Delsarte–Yudin bounds for 30 particles on the sphere S² with the harmonic contact repulsion max(0, 1 − r/0.8)²

N = 30 classical particles lie on the unit sphere in ℝ³, and r is the chord between two. The energy E sums max(0, 1 − r/0.8)² over all 435 pairs, and E₀ is its minimum. Particles may coincide.

Bounds are rounded outwards (lower ones down, upper ones up). Gaps and the slack on the trial come from the printed bounds, and shares of the slack are rounded so that they add up.

Write max(0, 1 − r/0.8)² as f(t), with t = x·y = 1 − r²/2. The zonal polynomials of S² are P₁ = t, P₂ = (3t² − 1)/2, P₃ = (5t³ − 3t)/2, P₄ = (35t⁴ − 30t² + 3)/8, P₅ = (63t⁵ − 70t³ + 15t)/8, … By the addition theorem, each structure factor S_k = 1 + (1/15) Σ_pairs P_k(t) is a sum of squares. For h = Σ c_k P_k,
E = 450 c₀ − 15 h(1) + Σ_pairs (f − h) + 15 Σ_(k≥1) c_k S_k,
so E₀ ≥ 450 c₀ − 15 h(1) if h ≤ f and c₁, c₂, … ≥ 0. Numerically f = 0.0267 + 0.0749 P₁ + 0.109 P₂ + 0.125 P₃ + 0.122 P₄ + 0.104 P₅ + 0.0794 P₆ + 0.0547 P₇ + 0.0352 P₈ + … No coefficient with 1 ≤ k ≤ 20 is below −10⁻⁵.

Linear programs find h, and interval arithmetic proves h ≤ f. The dual optimum (uncertified) gives a particle w partners at each contact point t, and its first negative S_k shows the least degree worth trying next. Up to degree 4 nothing beats h = 0 noticeably.
degree | t (w) with w ≥ 0.01 | f(t) | lower bound | next S_k ≤ −0.002 (k ≤ 30) | seconds
5 | −0.787 (7.9), −0.052 (12.7), 0.696 (8.4) | 0, 0, 0.001 | 0.08 | S₆ = −6.6 | 0.06
7 | −0.874 (4.7), −0.4 (9), 0.231 (9.3), 0.757 (6) | 0, 0, 0, 0.017 | 1.502 | S₈ = −3.1 | 0.06
9 | −1 (1), −0.765 (5.7), −0.285 (8.3), 0.285 (8.3), 0.765 (5.7) | 0, 0, 0, 0, 0.02 | 1.744 | S₁₂ = −1.7 | 0.03
12 | −1 (0.95), −0.779 (5.3), −0.395 (4.1), −0.2 (4.9), 0.295 (8), 0.766 (5.6) | 0, 0, 0, 0, 0, 0.021 | 1.767 | S₁₃ = −1.5 | 0.06
30 | −0.996 (1), …, 0.122 (0.48), 0.207 (4), 0.357 (4.3), 0.767 (5.5) | 0, …, 0, 0, 0, 0.022 | 1.810 | – | 0.1

The best of 300 descents has, numerically, the point group C2v, 11 kinds of site and the Delaunay coordinations 5 (×12), 6 (×18), with t from −0.999 to 0.812. Its S_k start 0.00012, 0.0027, 0.0010, 0.0028, 0.0075, 0.0099, 0.0051, 0.13. Its verified energy gives 1.810 ≤ E₀ ≤ 1.969. Relative to the upper bound, the gap is 96% at degree 5, 24% at 7, 11% at 9, 10% at 12 and 8.1% at 30.

A short certificate is exactly
h = 0.02138 + 0.0615 P₁ + 0.0904 P₂ + 0.1027 P₃ + 0.0961 P₄ + 0.0754 P₅ + 0.0481 P₆ + 0.0233 P₇ + 0.0068 P₈,
with h ≤ f proved on 25 subintervals. It has h(1) = 0.52568 against f(1) = 1, so E₀ ≥ 1.735. Its slack on the trial is 0.234. From unrounded values, the S_k supply 17.0% of that, including S₅ (3.6%), S₆ (3.1%) and S₈ (5.5%). The table shares out the rest, assigning the trial's pairs to the nearest local minimum of f − h.
t | P₁, P₂, P₃, P₄, P₅, P₆, P₇, P₈ | f | h | pairs | share of slack
−1 | −1, 1, −1, 1, −1, 1, −1, 1 | 0 | −0.00012 | 20 | 4.1%
−0.766 | −0.766, 0.38, 0.025, −0.319, 0.42, −0.323, 0.1, 0.139 | 0 | −0.00006 | 75 | 5.9%
−0.284 | −0.284, −0.379, 0.369, 0.101, −0.347, 0.096, 0.246, −0.215 | 0 | −3×10⁻⁶ | 124 | 10.3%
0.286 | 0.286, −0.377, −0.371, 0.098, 0.347, 0.1, −0.244, −0.219 | 0 | −0.00002 | 132 | 37.4%
0.765 | 0.765, 0.378, −0.028, −0.321, −0.42, −0.321, −0.096, 0.143 | 0.02046 | 0.02046 | 84 | 25.3%

The same h gives E₀ ≥ 0.01069N² − 0.26284N for every N.
N | lower | upper
28 | 1.021 | 1.252
29 | 1.367 | 1.614
30 | 1.735 | 1.969
31 | 2.125 | 2.347
32 | 2.535 | 2.725